A two-dimensional donor in a disc with a magnetic field: local-energy bounds

In effective atomic units, H = ½(−i∇ + A)² − 2/r acts in the 2D continuum region r < 3, with ψ = 0 at r = 3. The vector potential A_φ = 0.25r describes a uniform field B = 0.5. States go as e^(imφ). Bound E, the second level with m = −1, from both sides. Levels are counted within that sector.

Bounds, including intermediate ones, are rounded outwards (lower ones down, upper ones up). Gaps and shortfalls come from the printed numbers.

Here ½(m/r + A_φ)² = 0.5/r² − 0.25 + 0.03125r². The terms −0.25 + 0.03125r² are at least −0.25. Removing the wall at r = 3 lowers every level, to the Coulomb level n = 1 + 3/2 = 5/2, so E ≥ −2²/(2·2.5²) − 0.25 = −0.5700. A share 0.57 of the kinetic energy holds −2/r above its level n = 3/2, −(8/9)/0.57. The other 0.43 sees the empty cavity, whose second level exceeds 2.734, so E ≥ 0.43·2.734 − (8/9)/0.57 − 0.25 ≥ −0.6339. The tangent 2/r ≤ (15/32)/r² + 32/15 turns the empty cavity's Bessel order 1 into 1/4. That function's second positive zero exceeds 5.906, so E ≥ 5.906²/18 − 32/15 − 0.25 ≥ −0.4456.

Put r = 3x and write the radial function as r f(x). On 0 < x < 1,
  Hf = [−16x f″ − 48f′ − (192 + 72x − 81x³)f]/(288x).
The boundary condition is f(1) = 0. Any such f with one simple node and a bounded local energy e = Hf/f is the second eigenfunction of H − e, with eigenvalue 0, so E lies between the extremes of e. The node is put at x = 3/7. For e to stay finite, f needs f′(0) = −4f(0) (the cusp), f″(1) = −3f′(1) and f″(3/7) = −7f′(3/7).

The simplest choice is f = 6615 − 26460x + 24210x² + 13996x³ − 28945x⁴ + 10584x⁵ = (1 − x)(3 − 7x)(2205 − 1470x − 1975x² + 1512x³). Then e = (167240 − 120560x + 10167x² − 75978x³ − 53325x⁴ + 40824x⁵)/(211680 − 141120x − 189600x² + 145152x³), which is least at x = 1 and greatest near x = 0.54, so −659/544 ≤ E ≤ 0.88.

Degree 6 allows:
  f = (1 − x)(3 − 7x)(225 − 150x − 266x² + 314x³ − 91x⁴) = 675 − 2700x + 2277x² + 2552x³ − 5275x⁴ + 3108x⁵ − 637x⁶,
  f′ = −2700 + 4554x + 7656x² − 21100x³ + 15540x⁴ − 3822x⁵,
  f″ = 4554 + 15312x − 63300x² + 62160x³ − 19110x⁴,
  288x·Hf = 178344x − 855264x² + 1426347x³ − 1130124x⁴ + 456717x⁵ + 105240x⁶ − 381411x⁷ + 251748x⁸ − 51597x⁹,
  e = (19816 − 28976x + 15659x² − 5762x³ − 4998x⁴ + 8478x⁵ − 2457x⁶)/(21600 − 14400x − 25536x² + 30144x³ − 8736x⁴).
Expand both polynomials in x^j(1 − x)^(6 − j):
j | numerator | denominator | ratio
0 | 19816 | 21600 | 0.917
1 | 89920 | 115200 | 0.781
2 | 168019 | 226464 | 0.742
3 | 163434 | 216000 | 0.757
4 | 79150 | 108480 | 0.730
5 | 17848 | 28416 | 0.628
6 | 1760 | 3072 | 0.573
The denominators are positive, so f has no other zero and e is a weighted mean of the ratios. Rows 6 and 0, rounded outwards, prove 0.572 ≤ E ≤ 0.918.

The next level in the sector is Δ ≈ 2.80 higher. Polynomials that share a numerical solution's node, near x = 0.4340, are fitted to flatten e about its energy. Checked exactly, they give:
degree | lower | upper | gap/Δ | seconds
7 | 0.723 | 0.757 | 0.012 | 0.01
9 | 0.74105 | 0.74170 | 2.3e-4 | 0.02
11 | 0.741349 | 0.741362 | 4.6e-6 | 0.03
13 | 0.74135545 | 0.74135563 | 6.4e-8 | 0.05

At E ≈ 0.7414 the eigenfunction's series begins 1 − 4x + 3.77x² + 1.74x³ − 3.46x⁴ − 0.280x⁵, and f/675 begins 1 − 4x + 3.37x² + 3.78x³ − 7.81x⁴ + 4.60x⁵. The printed f of degree 6 has ⟨r⟩ ≈ 1.615, against 1.613 for the eigenfunction (both uncertified). Its bounds are 0.12 Δ apart, while its mean energy is only 3.0e-5 Δ above E (from unrounded values). With the node held at 3/7, the fit of degree 13 gives only 0.69 ≤ E ≤ 0.84, a gap of 0.054 Δ. The comparison bounds fall short of the best upper bound by 0.47 Δ (free atom), 0.49 Δ (shared kinetic energy) and 0.42 Δ (inverse-square tangent).

Local-energy bounds on the same level with ∂ψ/∂r = −σψ at r = 3:
σ | lower | upper
0 | −0.2157 | −0.2156
0.3 | −0.0812 | −0.0811
3 | 0.4303 | 0.4304
∞ (ψ = 0) | 0.7413 | 0.7414
The level crosses zero between σ = 0.3 and 3.